Bounds on the magnetization curve of the spin-1 Heisenberg antiferromagnet on the bilayer maple-leaf lattice, J = (1, 1/2, 1/3, 1)

Spins 1 sit on the infinite bilayer maple-leaf lattice. Its 2D cell has twelve sites (A1 to A12), and A10(0,−1) is A10 shifted by (0,−1) cells. Each cell's 36 bonds form four symmetry classes:
class 1, J₁ = 1: A1–A2, A1–A4, A2–A4, A3–A5, A3–A10, A5–A10, A6–A9, A6–A12, A7–A8, A7–A11, A8–A11, A9–A12 (in a layer, making triangles)
class 2, J₂ = 1/2: A1–A10(0,−1), A2–A5(1,0), A3–A4, A6–A11, A7–A9(−1,0), A8–A12(0,1) (in a layer, making dimers)
class 3, J₃ = 1/3: A1–A3(0,−1), A1–A5(1,0), A2–A3, A2–A10(1,0), A4–A5, A4–A10(0,−1), A6–A7, A6–A8(0,−1), A7–A12(−1,0), A8–A9(−1,0), A9–A11, A11–A12(0,1) (in a layer, making hexagons)
class 4, J₄ = 1: A1–A12, A2–A9, A3–A11, A4–A6, A5–A7, A8–A10 (rungs, making dimers)
H = Σ J Sᵢ·Sⱼ − h Σ Sᶻᵢ counts each bond once, with ħ = 1. Bound the ground-state energy per site e at every h ≥ 0, and the field h* at which all spins become polarized.

Decimal bounds and ranges are rounded outwards (lower ends down, upper ends up), the cone's coefficient of sin²θ up and its highest h down. Gaps and the trial energy's size come from the rounded bounds.

Let c₁, c₂, c₃, c₄ be the mean of ⟨S·S⟩ over each class, and m that of ⟨Sᶻ⟩. Then e = c₁ + (1/4)c₂ + (1/3)c₃ + (1/2)c₄ − hm. A piece with total spin T has Tᶻ ≤ T, so any rising line under its levels, plotted against T, is an operator inequality in Tᶻ. Averaged over the piece's symmetry copies, it holds for these means in any state. S₁, S₂, … are a piece's spins as listed, and a sum of spins shares its letter with its quantum number.

The bond A1–A2 has levels −2, −1, 1 at T = 0, 1, 2, so c₁ ≥ max[−2, 2m − 2, 4m − 3].
The bond A1–A10(0,−1) likewise gives c₂ ≥ max[−2, 2m − 2, 4m − 3].
The bond A1–A3(0,−1) likewise gives c₃ ≥ max[−2, 2m − 2, 4m − 3].
The bond A1–A12 likewise gives c₄ ≥ max[−2, 2m − 2, 4m − 3].
(a) On the triangle {A1, A2, A4}, T = S₁+S₂+S₃ gives S₁·S₂ + S₁·S₃ + S₂·S₃ = (1/2)T(T+1) − 3. Its lowest level for each T is −3, −2, 0, 3 at T = 0, 1, 2, 3, and Tᶻ averages to 3m. So
  3c₁ ≥ max[−3, 3m − 3, 6m − 4, 9m − 6].
(b) The triangle {A1, A4, A10(0,−1)} has the levels of (a), and Tᶻ averages to 3m. So
  c₁ + c₂ + c₃ ≥ max[−3, 3m − 3, 6m − 4, 9m − 6].
(c) On the 5-site piece {A1, A12, A2, A4, A5(1,0)}, K = S₄+S₅, L = S₃+K, M = S₂+L and T = S₁+M give 2S₁·M + S₃·K = T(T+1) − M(M+1) + (1/2)L(L+1) − (1/2)K(K+1) − 3. Its lowest level for each T is −7, −9, −9, −8, 0, 10 at T = 0, 1, 2, 3, 4, 5, and Tᶻ averages to 5m. So
  5c₁ + c₂ + 2c₃ + 2c₄ ≥ max[−9, 5m − 11, 40m − 32, 50m − 40].

Minimizing e under these, with c₁ ≤ 1, c₂ ≤ 1, c₃ ≤ 1, c₄ ≤ 1 and |m| ≤ 1, gives a broken line:
h | optimal c₁, c₂, c₃, c₄ | optimal m | e ≥
0 to 2/3 | −1, −2, 1, −2 | 0 | −13/6
2/3 to 19/12 | −9/11, −18/11, 0, −18/11 | 2/11 | −45/22 − (2/11)h
19/12 to 8/3 | −9/13, 0, −18/13, −18/13 | 4/13 | −24/13 − (4/13)h
8/3 to 25/6 | −2/3, 0, −4/3, −4/3 | 1/3 | −16/9 − (1/3)h
25/6 to 16/3 | −1/3, 1/3, −1, −1 | 1/2 | −13/12 − (1/2)h
16/3 to 41/6 | 0, 1/3, −1/3, −1/3 | 2/3 | −7/36 − (2/3)h
above 41/6 | 1, 1, 1, 1 | 1 | 25/12 − h
As e is concave in h, and its slope is at least −1, only the corners need proof, each by a positive combination of the inequalities. For example:
  h = 0: e = (1/12)c₂ + (1/6)c₄ + (1/6)c₁ + (1/6)(5c₁ + c₂ + 2c₃ + 2c₄) ≥ −1/6 − 1/3 − 1/6 − 3/2 = −13/6
  h = 8/3: e = (1/12)(c₃ − 2m) + (1/2)(c₄ − 2m) + (3/4)(c₁ − m) + (1/4)(c₁ + c₂ + c₃ − 3m) ≥ −1/6 − 1 − 3/4 − 3/4 = −8/3
  h = 41/6: e = (1/12)(c₃ − 4m) + (1/2)(c₄ − 4m) + (3/4)(c₁ − 3m) + (1/4)(c₁ + c₂ + c₃ − 9m) ≥ −1/4 − 3/2 − 3/2 − 3/2 = −19/4

Trial states give upper bounds. In the cone state the spins have azimuth 0° at A1, 120° at A2, 345° at A3, 240° at A4, 105° at A5, 60° at A6, 285° at A7, 45° at A8, 300° at A9, 225° at A10, 165° at A11, 180° at A12, advancing by 120° and 120° per cell along the axes, and one polar angle θ. So e ≤ −1.3004 sin²θ + (25/12) cos²θ − h cos θ, which is least at cos θ ≈ 0.1478 h, up to 1.
State 1 has all spins up: c₁ = 1, c₂ = 1, c₃ = 1, c₄ = 1 and m = 1, so e ≤ 25/12 − h.

The pieces are added one at a time below. Gaps are relative to 1.300, the size of the trial energy at h = 0. The last column is what the inequalities allow once e is at most the trial energy, before that is rounded.
h | e ≥ from bonds | with (a) | with (b) | with (c) | e ≤ | gap | m over its saturated value
0 | −4.167 | −3.167 | −2.667 | −2.167 | −1.300 (cone) | 67% | ≤ 0.45
1 | −4.167 | −3.167 | −2.667 | −2.228 | −1.374 (cone) | 66% | ≤ 0.55
2 | −4.167 | −3.167 | −2.667 | −2.462 | −1.595 (cone) | 67% | ≤ 0.65
3 | −4.167 | −3.167 | −2.778 | −2.778 | −1.965 (cone) | 63% | ≤ 0.73
4 | −4.167 | −3.445 | −3.112 | −3.112 | −2.482 (cone) | 48% | 0.09 to 0.81
5 | −4.584 | −3.917 | −3.584 | −3.584 | −3.147 (cone) | 34% | 0.23 to 0.88
6 | −5.084 | −4.417 | −4.195 | −4.195 | −3.960 (cone) | 18% | 0.43 to 0.95

Above h = 41/6 the lower bound equals the polarized state's energy, so h* ≤ 41/6. The cone is lower than that state up to h = 6.767. So 6.767 ≤ h* ≤ 6.834.